Relaxation rate of a birth–death process with saturating self-activation

A count n = 0, 1, 2, … rises by one at rate b(n) = 8 + 2n/(n + 1) (inflow + saturating self-activation) and falls by one at rate d(n) = 6n (decay). Bound the generator's gap Δ, with no cut-off on n.

Bounds are rounded outwards (lower ones down, upper ones up), and the constant B in Hardy's inequality is rounded up. Percentages come from the printed bounds.

For any observable f, the differences f(n+1) − f(n) decay under a tridiagonal matrix whose row n is −d(n), a(n) = b(n) + d(n+1), −b(n+1). Constants drop out, so its lowest level is Δ. A positive trial vector with successive ratios v(n) gives Chen's Barta-type bound Δ ≥ inf κ(n), κ = a(n) − d(n)/v(n−1) − b(n+1)v(n).
With v = 1, κ = (6n² + 18n + 10)/[(n + 1)(n + 2)], and runs 5, 17/3, 35/6, 5.9, 89/15, 125/21, …. Its least value is at n = 0, so Δ ≥ 5.

From π(n+1)/π(n) = b(n)/d(n+1), the equilibrium π runs 0.241, 0.322, 0.241, 0.125, 0.050, 0.016, 0.0043, …, with median 1. Hardy's inequality gives Δ ≥ 1/(4B), where B is the largest product of a tail's probability and the resistance Σ1/(πb) between it and the median. From the unrounded π, the largest on each side are 1/b(0) = 1/8 for n = 0 and 0.196 × 0.790 for n ≥ 3. So Δ ≥ 1/(4 × 0.155) ≥ 1.61.

To force κ ≥ x, take p(n) = b(n+1)v(n) from the pivots p(n) = a(n) − x − b(n)d(n)/p(n−1):
n | b | d | a | p at x = 5.5, rounded down | at 5.7, up
0 | 8 | 0 | 14 | 8.5 | 8.3
1 | 9 | 6 | 21 | 9.14 | 8.8
2 | 28/3 | 12 | 82/3 | 9.57 | 8.91
3 | 9.5 | 18 | 33.5 | – | 8.61
4 | 9.6 | 24 | 39.6 | – | 7.15
5 | 29/3 | 30 | 137/3 | – | −0.592
As p(2) ≥ b(3), continue with v = 1. Then κ(3 + j) − 5.5 ≥ (j² + 9j + 16)/[2(j + 4)(j + 5)] ≥ 0, so Δ ≥ 5.5. The pivot −0.592 shows that a finite block has a level at or below 5.7, so Δ ≤ 5.7.

The same two tests, with x optimized:
pivots kept | tail v | Δ ≥ | Δ ≤ | width over the best upper bound | seconds
2 | 1 | 5.39 | 9.37 | 71% | 0.08
3 | 1 | 5.526 | 7.32 | 32% | 0.08
5 | 1 | 5.5931 | 5.89 | 5.3% | 0.08
6 | 1 | 5.5984 | 5.693 | 1.7% | 0.07
8 | 1 | 5.60017 | 5.6065 | 0.11% | 0.08
9 | 1 | 5.60023 | 5.6016 | 0.024% | 0.08
11 | 1 | 5.60025 | 5.60030 | <0.001% | 0.08

So 5.60025 ≤ Δ ≤ 5.60030, a width of under 0.001% of the upper bound. Hardy reaches 29% of that bound, and v = 1 reaches 89%. The test function n has ⟨b⟩/Var n ≈ 8.95/1.60, about 1.00 times that bound (uncertified).